Conditions for an energy difference from 2-RDM bounds: 8 electrons in 7 orbitals of the cation FO[SiH2+]

The cation FH₂OSi⁺ (SMILES FO[SiH2+]). Bond lengths in Å: F–O 1.38. We keep 8 electrons in 7 localized RHF/6-31G orbitals, and freeze the other 24. Filled in the mean field: 1 = σ(F–O), 2 = sp(O), 3 = p(F), 4 = p(O). Empty: 5 = p(Si), 6 = σ*(F–O), 7 = outer π(F–O). Outer orbitals lie beyond the valence shells.

H = Σ h_pq E_pq + ½ Σ (pq|rs)(E_pq E_rs − δ_qr E_ps), where E_pq = a_p†a_q + b_p†b_q, and a and b annihilate up and down electrons. Our bounds are for this finite model, defined by these rounded integrals, with h_pq = h_qp, (pq|rs) = (qp|rs) = (rs|pq) and all others zero. Repulsion integrals under 10 were replaced by their mean field. All energies are in millihartree.
h11 = −5255, h22 = −4909, h33 = −4390, h44 = −4557, h55 = −2351, h66 = −4628, h77 = −2904, h12 = −185, h16 = 211, h26 = 136, h34 = −84, h35 = −79, h37 = 239, h45 = 717, h47 = 596, h57 = −425
(11|11) = 735, (11|22) = 550, (11|33) = 626, (11|44) = 538, (11|55) = 264, (11|66) = 725, (11|77) = 502, (22|22) = 899, (22|33) = 329, (22|44) = 683, (22|55) = 308, (22|66) = 570, (22|77) = 543, (33|33) = 936, (33|44) = 333, (33|55) = 197, (33|66) = 657, (33|77) = 420, (44|44) = 709, (44|55) = 333, (44|66) = 549, (44|77) = 557, (55|55) = 368, (55|66) = 264, (55|77) = 282, (66|66) = 756, (66|77) = 513, (77|77) = 498
(12|12) = 35, (13|13) = 31, (14|14) = 26, (16|16) = 248, (17|17) = 11, (24|24) = 73, (25|25) = 12, (26|26) = 43, (27|27) = 21, (36|36) = 30, (37|37) = 46, (45|45) = 63, (46|46) = 25, (47|47) = 109, (57|57) = 30, (67|67) = 13
(11|12) = 29, (11|16) = 18, (11|26) = −42, (11|35) = 19, (11|37) = −53, (11|45) = −105, (11|47) = −82, (11|57) = 63, (22|12) = 17, (22|16) = −189, (22|45) = −148, (22|47) = −151, (22|57) = 100, (33|16) = 230, (33|26) = −39, (33|35) = 41, (33|37) = −133, (33|45) = −48, (33|57) = 16, (44|12) = 10, (44|16) = −172, (44|45) = −142, (44|47) = −150, (44|57) = 103, (55|16) = −55, (55|35) = −10, (55|45) = 11, (55|47) = −34, (66|12) = 20, (66|16) = 29, (66|26) = −35, (66|35) = 22, (66|37) = −71, (66|45) = −112, (66|47) = −103, (66|57) = 70, (77|12) = 11, (77|16) = −73, (77|26) = −10, (77|37) = −14, (77|45) = −103, (77|47) = −93, (77|57) = 73
(12|16) = −11, (12|26) = −37, (13|36) = 28, (14|24) = 15, (14|46) = −24, (14|56) = 10, (14|67) = 10, (16|26) = −10, (16|35) = 15, (16|37) = −60, (16|45) = 49, (16|47) = 78, (16|57) = −43, (24|25) = −27, (24|27) = −20, (24|46) = −13, (25|27) = 10, (45|47) = 59, (45|57) = −37, (46|56) = −10, (46|67) = −12, (47|57) = −45

Let Δ be the energy of the lowest doublet with 9 electrons less that of the lowest singlet with 8, which is the energy of attaching an electron within these orbitals. The difference of two lower bounds only estimates Δ. A rigorous window takes each lower bound against the other state's upper bound, so its width is the sum of the two gaps. Which conditions narrow it? The variational 2-RDM (two-electron reduced density matrix) lower bound, or bootstrap, is a semidefinite program. Its unknowns are the one- and two-body moments (expectation values), and it minimizes ⟨H⟩ under conditions that the true state meets. The moments that it finds, the minimizer, need not be those of any state. They can be taken real, and averaged over spin rotations and the changes of orbitals' signs that leave H unchanged. For an open shell, averaging over rotations makes the program smaller but the bound weaker. We start with the sum rules ⟨N⟩ = 8, ⟨E_pq N⟩ = 8⟨E_pq⟩ and ⟨S²⟩ = 0 for the singlet, or ⟨N⟩ = 9, ⟨E_pq N⟩ = 9⟨E_pq⟩ and ⟨S²⟩ = ¾ for the doublet, and with ⟨O†O⟩ ≥ 0 for every O that removes two electrons (the P condition), adds two (Q) or moves one (G). At each step we try further conditions, going on to larger ones, up to a limit, if none gains much. We shortlist them by their results, and from that list keep for both states the cheapest that narrows the window at least three quarters as much as the best. Where a cost differs between the states we give the larger.

For orbital 1, say, α1 = a1†a1, β1 = b1†b1, α1′ = 1 − α1, n1 = E11, m1 = 2 − n1, q1 = n1 − 1, S1 is its spin, and z1, s1 and d1 project on zero, single and double occupation. Numbers are computed in floating point unless they are called proved. Proved bounds are rounded outwards. Unproved energies and gains can be off by 1 in their last digit, as we round them so that they add up. Working uses the printed numbers, an expectation value given without working uses the unrounded moments, and a 0 may be a small number rounded.

The upper bounds come from trial states. Their main configurations are given as the number of electrons in each orbital, with their weights rounded down.
With 8 electrons, the lowest singlet eigenvector is at −23108.799, with 2222000 95.6%, 0222020 2.1%, 2220200 0.44%, 1221110 0.30%, 2221100 0.25%, 1221011 0.23%.
With 9 electrons, the lowest doublet eigenvector is at −23334.509, with 2222100 95.6%, 0222120 2.0%, 1222110 0.42%, 2222001 0.30%, 1221111 0.27%, 1212111 0.19%.
They put Δ at −225.710.

Step 1. P, Q and G leave gaps of 5.370 and 5.688. So the difference of the two lower bounds has an error of −0.318, and the window on Δ has width 11.058.

We look at the singlet. We show a few of the moments, rounded, in units of 10⁻⁴. We mostly pick ones that differ a lot from the trial state's, or that a test below depends on.
moment | meaning | trial state | minimizer
m2m3 | holes in sp(O) times holes in p(F) | 1 | 47
m3m4 | holes in p(F) times holes in p(O) | 5 | 132
m4n6 | holes in p(O) times electrons in σ*(F–O) | 87 | 250
n5n6 | electrons in p(Si) times electrons in σ*(F–O) | 47 | 246
E32² | a pair from sp(O) to p(F) | 15 | 27
E74² | a pair from p(O) to outer π(F–O) | −680 | −888
E61E73 | electrons from σ(F–O) to σ*(F–O) and from p(F) to outer π(F–O) | 857 | 1136
Against the trial state, the minimizer changes the terms of H that move no electrons by +7.88. Among the others, it saves most on moving two electrons from σ(F–O) and p(F) to σ*(F–O) and outer π(F–O) (−3.34), then a pair from p(O) to outer π(F–O) (−2.26), then two electrons from σ(F–O) and p(O) to p(Si) and σ*(F–O) (−1.59).
With K = n5 + n6 + n7 electrons excited, ⟨K(K − 1)⟩/⟨K⟩ would be 1 for double excitations alone. It is 1.00 in the trial state and 1.57 in the minimizer, whose excitations come in larger bunches.

To find the numbered tests, we scan thousands of simple inequalities at the minimizer, and pick a few that it breaks, favouring short ones with a large estimated gain. For contrast, we sometimes add one that it meets.

(1) An orbital that is empty or doubly occupied acts as a spin ½ (Anderson's pseudospin), which adding a pair flips. W = ¼[(n2 − 1)(n3 − 1) + (E23² + E32²)] is a product of the pseudospins of sp(O) and p(F). It is ¼ or −¾ if neither is singly occupied, and otherwise 0. So W ≤ ¼(1 − s3).
⟨¼(1 − s3) − W⟩ = ⟨¼ m2 + ½ z3 − ¼ m2m3 − ½ E32²⟩ = ¼(50) + ½(19) − ¼(47) − ½(27) = −3.25, which is impossible. The trial state gives 3.9.

We look at the doublet.
moment | meaning | trial state | minimizer
m4n7 | holes in p(O) times electrons in outer π(F–O) | 118 | 181
S1·S5 | spin correlation of σ(F–O) and p(Si) | 0 | 69
S3·S5 | spin correlation of p(F) and p(Si) | 0 | −34
S4·S5 | spin correlation of p(O) and p(Si) | 0 | −36
E61E73 | electrons from σ(F–O) to σ*(F–O) and from p(F) to outer π(F–O) | 889 | 1162
Against the trial state, the minimizer changes the terms of H that move no electrons by +7.86. Among the others, it saves most on moving two electrons from σ(F–O) and p(F) to σ*(F–O) and outer π(F–O) (−3.27), then a pair from p(O) to outer π(F–O) (−2.21), then an electron from p(O) to outer π(F–O) (−1.94).

Erdahl's T1 condition is ⟨O†O + OO†⟩ ≥ 0 for any sum O of products of three annihilators. The three-body terms cancel.
(2) This tests a diagonal element of T1 on p(O), p(Si) and outer π(F–O), with u = a4a5a7, writing (u,v) for ⟨u†v + vu†⟩.
(u,u) = ⟨α4α5α7 + α4′α5′α7′⟩ = ⟨¼ m4 + ¼ n7 − ¼ m4q5 − ¼ m4n7 + ¼ q5n7 + ⅓ S4·S5 + ⅓ S4·S7 + ⅓ S5·S7⟩ = ¼(167) + ¼(153) − ¼(58) − ¼(181) + ¼(2) + ⅓(−36) + ⅓(−20) + ⅓(−38) ≈ −10.6, which is impossible. The trial state gives 11.1. Mixing in 10.6/21.7 ≈ 49% of the trial state would repair it, so alone it can close at most that much of the gap.

(3) An odd number of electrons in p(Si) leaves a net spin. With Y = q5 and T = 2 S3 + S5 + 2 S7, Y + 2Tz is odd, so its square is at least 1, and averaging over rotations gives 3Y² + 4T² ≥ 3.
⟨Y²⟩ = ⟨1 − s5⟩ = 10000 − 9900 = 100
⟨T²⟩ = ⟨3 s3 + ¾ s5 + 3 s7 + 4 S3·S5 + 8 S3·S7 + 4 S5·S7⟩ = 3(64) + ¾(9900) + 3(70) + 4(−34) + 8(−31) + 4(−38) = 7291
⟨3Y² + 4T² − 3⟩ = 3(100) + 4(7291) − 30000 = −536, which is impossible. The trial state gives 910. So alone it can close at most 536/1446 ≈ 37% of the gap.

T2 is like T1, but for products of a creator followed by two annihilators. Braces limit O to some orbitals. Doublet or quartet limits O to that spin. We can ask that a few orbitals have a positive reduced density matrix, with only the electron numbers and spins that the other orbitals can complete. Its higher moments are new unknowns, shared with any other condition on those orbitals.
A condition's cost is its number of Lagrange multipliers: one for an equation or inequality, and r(r + 1)/2 for each spin block with r rows, which makes 3724 for P, Q and G. Its gain is the rise in the bound when we add it and solve again.
To search for good orbitals for a type of condition, we estimate the gains of many choices for one state, solve with up to three of the most promising, and list the best for that state. Other candidates may just take the orbitals of a numbered test. In all we solve with 18 conditions, and list 9.
condition | cost | singlet's gain | doublet's gain | error | width
(3) alone | 1 | 0.000 | 0.043 | −0.275 | 11.015
(2) alone | 1 | 0.000 | 0.039 | −0.279 | 11.019
density matrix of {2,3} | 15 | 0.033 | 0.000 | −0.351 | 11.025
T1 on {4,5,7} | 37 | 0.028 | 0.039 | −0.307 | 10.991
(1) for every choice of orbitals | 42 | 0.030 | 0.000 | −0.348 | 11.028
(3) for every choice of orbitals | 105 | 0.000 | 0.050 | −0.268 | 11.008
T1 on {3,4,5,7} | 220 | 0.728 | 0.533 | −0.513 | 9.797
quartet T2 on {3,4,5,7} | 300 | 1.328 | 1.863 | +0.217 | 7.867
T2 on {4,5,7} | 423 | 0.140 | 0.357 | −0.101 | 10.561
We keep quartet T2 on {3,4,5,7}, and the gaps become 4.042 and 3.825.

Step 2. The singlet has the larger gap. The unit is now 10⁻⁵.
moment | meaning | trial state | minimizer
m4n6 | holes in p(O) times electrons in σ*(F–O) | 866 | 2322
n5n6 | electrons in p(Si) times electrons in σ*(F–O) | 471 | 2258
S5·S6 | spin correlation of p(Si) and σ*(F–O) | −39 | −393
E51E64 | electrons from σ(F–O) to p(Si) and from p(O) to σ*(F–O) | 4097 | −667
E61E73 | electrons from σ(F–O) to σ*(F–O) and from p(F) to outer π(F–O) | 8574 | 10024
⟨K(K − 1)⟩/⟨K⟩ is 1.43, against 1.00 in the trial state.

The negative eigenvalues of the whole T1 matrix, over spin orbitals, add up to −4819 in those units, with most weight on products of the orbitals 366 (7%), 146 (7%), 166 (6%) and 145 (5%). Those of T2 add up to −35371, led by 6†45 (3%), 6†16 (3%), 4†46 (3%) and 4†16 (3%).

(4) X = n6 − m1 − m2, the electrons in σ(F–O), sp(O) and σ*(F–O) less 4, takes integer values, so X² ≥ X.
⟨X⟩ = ⟨n6 − m1 − m2⟩ = 6331 − 5561 − 481 = 289
⟨X²⟩ = ⟨m1 + m2 + n6 + 2 z1 + 2 z2 + 2 d6 + 2 m1m2 − 2 m1n6 − 2 m2n6⟩ = 5561 + 481 + 6331 + 2(2244) + 2(172) + 2(2633) + 2(161) − 2(10275) − 2(926) = 391
⟨½X(X − 1)⟩ = ½(391) − ½(289) = 51, so it holds. The trial state gives 155.

T2′ extends T2 by letting each of its two squares add its own single annihilators, on any of the same orbitals, to O. Three sets in braces give the orbitals for each of O's three factors.
We solve with 19 conditions, and list 9.
condition | cost | singlet's gain | doublet's gain | error | width
T1 on {3,4,5,7} | 220 | 0.064 | 0.117 | +0.270 | 7.686
quartet T2 on {1,4,5,6} | 300 | 0.191 | 0.028 | +0.054 | 7.648
quartet T2 on {4,5,6,7} | 300 | 0.150 | 0.034 | +0.101 | 7.683
T1 on {4,5,7}{1,4,5,6}{1,4,5,6} | 650 | 0.352 | 0.032 | −0.103 | 7.483
T2 on {4,5,6,7}†{1,4,6}{1,4,6} | 744 | 0.240 | 0.040 | +0.017 | 7.587
T1 on {1,2,3,4,6} | 875 | 0.414 | 0.106 | −0.091 | 7.347
T2′ on {1,4,6}†{1,4}{4,5,6,7} | 1771 | 0.314 | 0.034 | −0.063 | 7.519
density matrices of {1,2,3,6} and {1,4,5,6} | 1804 | 0.877 | 0.373 | −0.287 | 6.617
T1 on {4,6,7}{1,4,5,7}{1,3,5,6,7} | 1901 | 0.590 | 0.603 | +0.230 | 6.674
We keep the density matrices of {1,2,3,6} and {1,4,5,6}, and the gaps become 3.165 and 3.452. The window is narrower, but the two errors cancel less well than before.

Step 3. The doublet has the larger gap. The unit is now 10⁻⁴.
moment | meaning | trial state | minimizer
m3 | holes in p(F) | 41 | 75
n6 | electrons in σ*(F–O) | 597 | 670
n6n7 | electrons in σ*(F–O) times electrons in outer π(F–O) | 62 | 131
E74² | a pair from p(O) to outer π(F–O) | −779 | −902
E61E73 | electrons from σ(F–O) to σ*(F–O) and from p(F) to outer π(F–O) | 889 | 1055

We solve with 11 conditions, and list 4.
condition | cost | singlet's gain | doublet's gain | error | width
T2 on {1,2,5} | 423 | 0.002 | 0.000 | −0.289 | 6.615
T1 on {3,4,5,6,7} | 875 | 0.160 | 0.394 | −0.053 | 6.063
density matrix of {3,4,5,7} | 902 | 0.981 | 1.616 | +0.348 | 4.020
T1 on {4,5,7}{1,5,6,7}{1,3,4,6,7} | 1901 | 0.340 | 0.650 | +0.023 | 5.627
We keep the density matrix of {3,4,5,7}, and the gaps become 2.184 and 1.836. The window is narrower, but the two errors cancel less well than before.

Step 4. The singlet has the larger gap.
moment | meaning | trial state | minimizer
n5 | electrons in p(Si) | 188 | 231
m4n6 | holes in p(O) times electrons in σ*(F–O) | 87 | 139
n5n6 | electrons in p(Si) times electrons in σ*(F–O) | 47 | 107
E61² | a pair from σ(F–O) to σ*(F–O) | −2881 | −2925
E61E54 | electrons from σ(F–O) to σ*(F–O) and from p(O) to p(Si) | −1077 | −1187
⟨K(K − 1)⟩/⟨K⟩ is 1.16, against 1.00 in the trial state.

We solve with 24 conditions, and list 11.
condition | cost | singlet's gain | doublet's gain | error | width
density matrix of {1,2,4} | 105 | 0.040 | 0.008 | +0.316 | 3.972
T2 on {1,2,4} | 423 | 0.015 | 0.001 | +0.334 | 4.004
T1 on {1,2,3,4,6} | 875 | 0.092 | 0.026 | +0.282 | 3.902
density matrix of {1,2,4,6} | 902 | 0.146 | 0.067 | +0.269 | 3.807
T1 on {4,5}{1,2,5,6}{2,3,4,7} | 1609 | 0.073 | 0.004 | +0.279 | 3.943
T2 on {1,2,6}†{1,2,6}{4,5,7} | 1863 | 0.147 | 0.082 | +0.283 | 3.791
T1 on {1,2,4,5,6,7} | 2695 | 0.177 | 0.080 | +0.251 | 3.763
T2′ on {1,4,5,7}†{1,4,6}{1,5,6,7} | 4761 | 0.071 | 0.014 | +0.291 | 3.935
T1 on {5,6,7}{1,2,3,4,5,7}{1,2,3,4,6,7} | 4774 | 0.208 | 0.052 | +0.192 | 3.760
all of T1 | 6958 | 0.475 | 0.273 | +0.146 | 3.272
quartet T2 on {1,2,4,5,6,7}†{1,3,4,5,6,7}{2,3,4,5,6,7} | 8001 | 0.443 | 0.191 | +0.096 | 3.386
We keep all of T1, and the gaps become 1.709 and 1.563.

In one more step we find no promising test that differs much from the earlier ones. We solve with 9 conditions, but the one that we would keep narrows the window by only 4%. We stop without it.

For comparison, P, Q and G would leave 2.922 and 3.274 with all of T1 at a cost of 6958, or 0.226 and 0.192 with all of T2′ at a cost of 74781.

For the member of the multiplet with Sz = S, which S₊ annihilates, instead of the average over rotations, P, Q and G alone would cost 10675 and leave an energy gap of 3.164 for the doublet.

For the conditions that we kept, the Lagrange multipliers write H as a constant plus terms with nonnegative expectation values (a sum-of-squares certificate, too long to print). Rounding them and the trial states, checking in exact arithmetic and rounding the result outwards proves −23110.509 ≤ E(singlet) ≤ −23108.799 and −23336.073 ≤ E(doublet) ≤ −23334.509.
So −227.274 ≤ Δ ≤ −224.000.